Exactly solvable pieces for the spin-1/2 Heisenberg model on the Shastry–Sutherland lattice, J = (1, 1)

Spins 1/2 sit on the infinite Shastry–Sutherland lattice (a square lattice with orthogonal diagonal dimers, equivalent to the tiling 3².4.3.4). Its 2D cell has four sites (A1 to A4), and A2(−1,0) is A2 shifted by (−1,0) cells. Each cell's ten bonds form two symmetry classes:
class 1, J₁ = 1: A1–A2, A1–A2(−1,0), A1–A3, A1–A3(0,1), A2–A4, A2–A4(0,1), A3–A4, A3–A4(−1,0) (making a connected net)
class 2, J₂ = 1: A1–A4(−1,1), A2–A3 (making dimers)
H = Σ J Sᵢ·Sⱼ counts each bond once, with ħ = 1. Bound the ground-state energy per site, e.

Decimal bounds are rounded outwards (lower ones down, upper ones up). Gaps and percentages come from the printed numbers.

Let cₖ be the mean of ⟨S·S⟩ over class k. The classes have 2 and 1/2 bonds per site, so e = 2c₁ + (1/2)c₂. An operator inequality on a small piece, averaged over its symmetry copies, constrains c₁ and c₂ in any state. Minimizing e under such constraints gives a lower bound. A piece's sites are numbered as listed, and a sum of spins shares its letter with its quantum number.

Single bonds allow −3/4 ≤ c₁, c₂ ≤ 1/4, so e ≥ −15/8, with the optimum c = (−3/4, −3/4).

Stars.
(a) On the five-arm star {A1, A2, A3, A2(−1,0), A3(0,1), A4(−1,1)}, K = S₂+…+S₆ and T = S₁+K give S₁·K = (1/2)T(T+1) − (1/2)K(K+1) − 3/8, with minimum −7/4 at (K, T) = (5/2, 2) (next −5/4 at (3/2, 1), then −3/4 at (1/2, 0)). Its bonds 1–2, 1–3, 1–4, 1–5 (class 1) and 1–6 (class 2) give 4c₁ + c₂ ≥ −7/4, which the last optimum's −15/4 violates.
By (a), e = (1/2)(4c₁ + c₂) ≥ −7/8, now at c = (−1/4, −3/4).

Simplices.
(b) On the triangle {A1, A2, A3}, T = S₁+S₂+S₃ gives S₁·S₂ + S₁·S₃ + S₂·S₃ = (1/2)T(T+1) − 9/8, with minimum −3/4 at T = 1/2 (next 3/4 at 3/2). Its bonds 1–2, 1–3 (class 1) and 2–3 (class 2) give 2c₁ + c₂ ≥ −3/4, which the last optimum's −5/4 violates.
The new optimum also rests on a piece of an earlier kind.
(c) On the four-arm star {A1, A2, A3, A2(−1,0), A3(0,1)}, K = S₂+S₃+S₄+S₅ and T = S₁+K give S₁·K = (1/2)T(T+1) − (1/2)K(K+1) − 3/8, with minimum −3/2 at (K, T) = (2, 3/2) (next −1 at (1, 1/2), then 0 at (0, 1/2)). Its four bonds of class 1 give 4c₁ ≥ −3/2, which the last optimum's −1 satisfies.
By (c) and (b), e = (1/4)(4c₁) + (1/2)(2c₁ + c₂) ≥ −3/8 − 3/8 = −3/4, now at c = (−3/8, 0).

Complete multipartite pieces gain nothing, as c = (−3/8, 0) still satisfies the one inequality kept for these pieces: 4c₁ ≥ −2, from equal weights on the square {A1, A4, A2, A3} (opposite corners first).

Pieces with weighted inner bonds.
(d) On the 5-site piece {A1, A2(−1,0), A3(0,1), A2, A3}, K = S₄+S₅, L = S₂+S₃+K and T = S₁+L give 2S₁·L + S₄·S₅ = T(T+1) − L(L+1) + (1/2)K(K+1) − 3/2, with minimum −11/4 at (K, L, T) = (0, 1, 1/2) and (1, 2, 3/2) (next −7/4 at (1, 1, 1/2)). Its bonds 1–2, 1–3, 1–4, 1–5 (class 1) and 4–5 (class 2), counted with their weights, give 8c₁ + c₂ ≥ −11/4, which the last optimum's −3 violates.
(e) On the 6-site piece {A1, A2, A3, A4(−1,1), A2(−1,0), A3(0,1)}, K = S₂+S₃, L = S₅+S₆, M = S₄+L, N = K+M and T = S₁+N give 6S₁·N + 2S₄·L + 3S₂·S₃ = 3T(T+1) − 3N(N+1) + M(M+1) − L(L+1) + (3/2)K(K+1) − 21/4, with minimum −35/4 at (K, L, M, N, T) = (0, 1, 1/2, 1/2, 0), (0, 1, 3/2, 3/2, 1), (1, 1, 1/2, 3/2, 1) and (1, 1, 3/2, 5/2, 2) (next −27/4 at (0, 0, 1/2, 1/2, 0) and (1, 0, 1/2, 3/2, 1)). Its bonds 1–2, 1–3, 1–5, 1–6, 4–5, 4–6 (class 1) and 1–4, 2–3 (class 2), counted with their weights, give 28c₁ + 9c₂ ≥ −35/4, which the last optimum's −21/2 violates.
By (d) and (e), e = (1/11)(8c₁ + c₂) + (1/22)(28c₁ + 9c₂) ≥ −1/4 − 35/88 = −57/88, now at c = (−4/11, 7/44).

Trial states give upper bounds.
Put A2 and A3 down and A1 and A4 up in every cell. Then 8 of 8 and 0 of 2 bonds are antiparallel, so c = (−1/4, 1/4) and e ≤ −3/8 = −0.375.
On each antiparallel bond, with i up and j down, now apply exp(−2iθ SˣᵢSʸⱼ), and write s = sin θ, u = cos θ. These gates commute, and a partner of spin S shortens a site's mean spin by u^(2S). Summing 2S over a site's partners gives m = 4. With g = uᵐ⁻¹, a gated bond's ⟨S·S⟩ is multiplied by gᵢgⱼ + s(gᵢ + gⱼ), and any other's by u^(2S) for each partner that its ends don't share:
  c₁ = −(1/4)u⁶ − (1/2)su³
  c₂ = (1/4)u⁴
At s = 0.3, c ≈ (−0.318605, 0.207025) and e ≤ −0.5336.
Or isolate the braced square {A2, A3, A1, A4}, repeated in every cell. Rotation-averaged ground states make all other bonds vanish. On {A2, A3, A1, A4}, K = S₃+S₄ and T = S₁+S₂+K give S₁·S₂ + S₁·K + S₂·K = (1/2)T(T+1) − (1/2)K(K+1) − 3/4, with minimum −7/4 at (K, T) = (1, 0). So e ≤ (−7/4)/4 = −7/16 = −0.4375.

Each row keeps the pieces above it, except in the last column. Gaps run from the exact fractions above to the −0.5336 of the gated state, relative to its magnitude.
pieces added | inequalities kept for these pieces (the strongest for each left side) | e ≥ | gap | e ≥ from these and single bonds
single bonds | 4 | −1.8750 | 251% | −1.8750
stars | 5 | −0.8750 | 64% | −0.8750
simplices | 1 | −0.7500 | 41% | −0.8750
complete multipartite pieces | 1 | −0.7500 | 41% | −1.3750
pieces with weighted inner bonds | 29 | −0.6478 | 21% | −0.6478
The last column also rests on:
  for simplices, e = (1/2)(−c₂) + (2c₁ + c₂) ≥ −1/8 − 3/4 = −7/8
  for complete multipartite pieces, e = (1/2)c₂ + (1/2)(4c₁) ≥ −3/8 − 1 = −11/8
Of the inequalities kept in all rows together, 30 aren't printed above, as no bound in the table needs them.

So −0.6478 ≤ e ≤ −0.5336. The gated state leaves slack 0.4082 in (d) and 1.6923 in (e). Multiplied by 1/11 and 1/22, that is 32% and 67% of the gap of 0.1142 (99% in all, owing to rounding). With e ≤ −0.5336, single bonds and the lettered inequalities force −0.375 ≤ c₁ ≤ −0.158; c₂ ≥ −0.433.

Varying J₂ alone needs no new inequality. The bound is then a broken line:
J₂ | optimal c | e ≥
0 to 1/2 | (−3/8, 1/4) | −3/4 + (1/8)J₂
1/2 to 9/7 | (−4/11, 7/44) | −8/11 + (7/88)J₂
9/7 to 2 | (−1/5, −7/20) | −2/5 − (7/40)J₂